Delsarte–Yudin and Cohn–Woo three-point bounds for 54 axes on ℝP⁹ with the logarithmic repulsion −ln r

N = 54 undirected axes in ℝ¹⁰ act as classical particles. Two at an angle θ have the distance r = sin θ. The energy E sums −ln r over all 1431 pairs, and E₀ is its minimum.

Bounds are rounded outwards (lower ones down, upper ones up). The percentages that pairs and triples leave or close come from the printed bounds.

With t = cos²θ, a pair has f(t) = −½ ln(1 − t). The zonal polynomials of ℝP⁹ are P₁ = (10t − 1)/9, P₂ = (56t² − 24t + 1)/33, P₃ = (1344t³ − 1120t² + 210t − 5)/429, P₄ = (8448t⁴ − 10752t³ + 4032t² − 448t + 7)/1287, … By the addition theorem, each structure factor S_k = 1 + (1/27) Σ_pairs P_k(t) is a sum of squares. For h = Σ c_k P_k,
E = 1458 c₀ − 27 h(1) + Σ_pairs (f − h) + 27 Σ_(k≥1) c_k S_k,
so E₀ ≥ 1458 c₀ − 27 h(1) if h ≤ f and c₁, c₂, … ≥ 0.

Where should h touch f? The uniform moments are ⟨t^j⟩ = 1/10, 1/40, … If S₁ to S_m vanished, a particle's 53 partners would have Σ t^j = 54⟨t^j⟩ − 1 = 22/5, 7/20, … up to j = m. Rule m, the Gauss or Radau quadrature for these sums, puts w partners at each root t of a polynomial. As f's derivatives are nonnegative, its Hermite interpolant there is an h ≤ f. Each has c_k ≥ 0, and proves E₀ ≥ 27 Σ w f. The last column is the rule's own 1 + Σ w P_(m+1)(t), which no real configuration can make negative. All entries are calculated from the unrounded t and w.
m | polynomial | t (w) | f(t) | lower bound | S_(m+1)
1 | 265t − 22 | 0.083 (53) | 0.04333 | 62.011 | 0.026
At m = 2 the rule needs w = −2.3 at t = 0. Rule 1 has S₃ = 1.7, S₄ = 0.66, S₅ = 1.1, S₆ = 0.98, S₇ = 0.97, and nothing negative up to k = 12, so by duality those degrees add nothing.

The tangent at t = 0.08 is, to 6 decimals,
h = 0.041691 + 0.543478(t − 0.08)
= −0.001787 + 0.543478t
= 0.05256 + 0.48913 P₁.
Here f − h = (t − 0.08)² f⁽²⁾(ξ)/2 ≥ 0, h(1) = 0.54169 and E₀ ≥ 62.00.

Rule 1 needs equiangular axes with Σ_z (x·z)(z·y) = (27/5) x·y. Among the 52 triangles on a pair, positive minus negative products of cosines would number (17/5)/√t = 11.8002, so 31.9001 would be positive, which isn't an integer. About one particle, each of its partners would see others at azimuthal cosines 0.224 (×31.9), −0.405 (×20.1), so (from the unrounded values) their structure factors on S⁸ would start 0, 0, 0.03, 0.02, 1.91, 1.6.

For three distinct particles x, y, z let u = x·y, v = x·z, p = y·z − uv and q = (1 − u²)(1 − v²). The zonal polynomials of the azimuths about x become Q₀ = 1, Q₁ = p, Q₂ = (9p² − q)/8, Q₃ = (11p³ − 3pq)/8, Q₄ = (143p⁴ − 66p²q + 3q²)/80, Q₅ = (39p⁵ − 26p³q + 3pq²)/16, … Averaged over triples, for i, j of the parity of k, M_k[i, j] = 52⟨u^i v^j Q_k⟩ + ⟨u^(i+j) (1 − u²)^k⟩ is positive semidefinite, by the same addition theorem, and the Gram determinant requires q ≥ p². A semidefinite program adds this up to total degree D, and interval arithmetic verifies its bound (D = 20 lost precision and is left out).
D | moments | nearest shells t (w) with w > 0.06, uncertified | lower bound | seconds
8 | 14 | 0.08 (53) | no gain | 0.2
12 | 33 | 0.08 (53) | no gain | 0.3
16 | 63 | 0.08 (53) | no gain | 1.2

The best of 1000 numerical descents has, numerically, 11 kinds of site, with t from 8×10⁻⁶ to 0.164. Its verified energy gives 62.011 ≤ E₀ ≤ 62.472. Random positions average 83.89, so the correlation energy (the amount that the upper bound saves) is 21.42. Pairs alone leave 2.2% of the correlation energy. Triples close 0% of that at D = 8, 0% at D = 12 and 0% at D = 16, leaving 2.2%.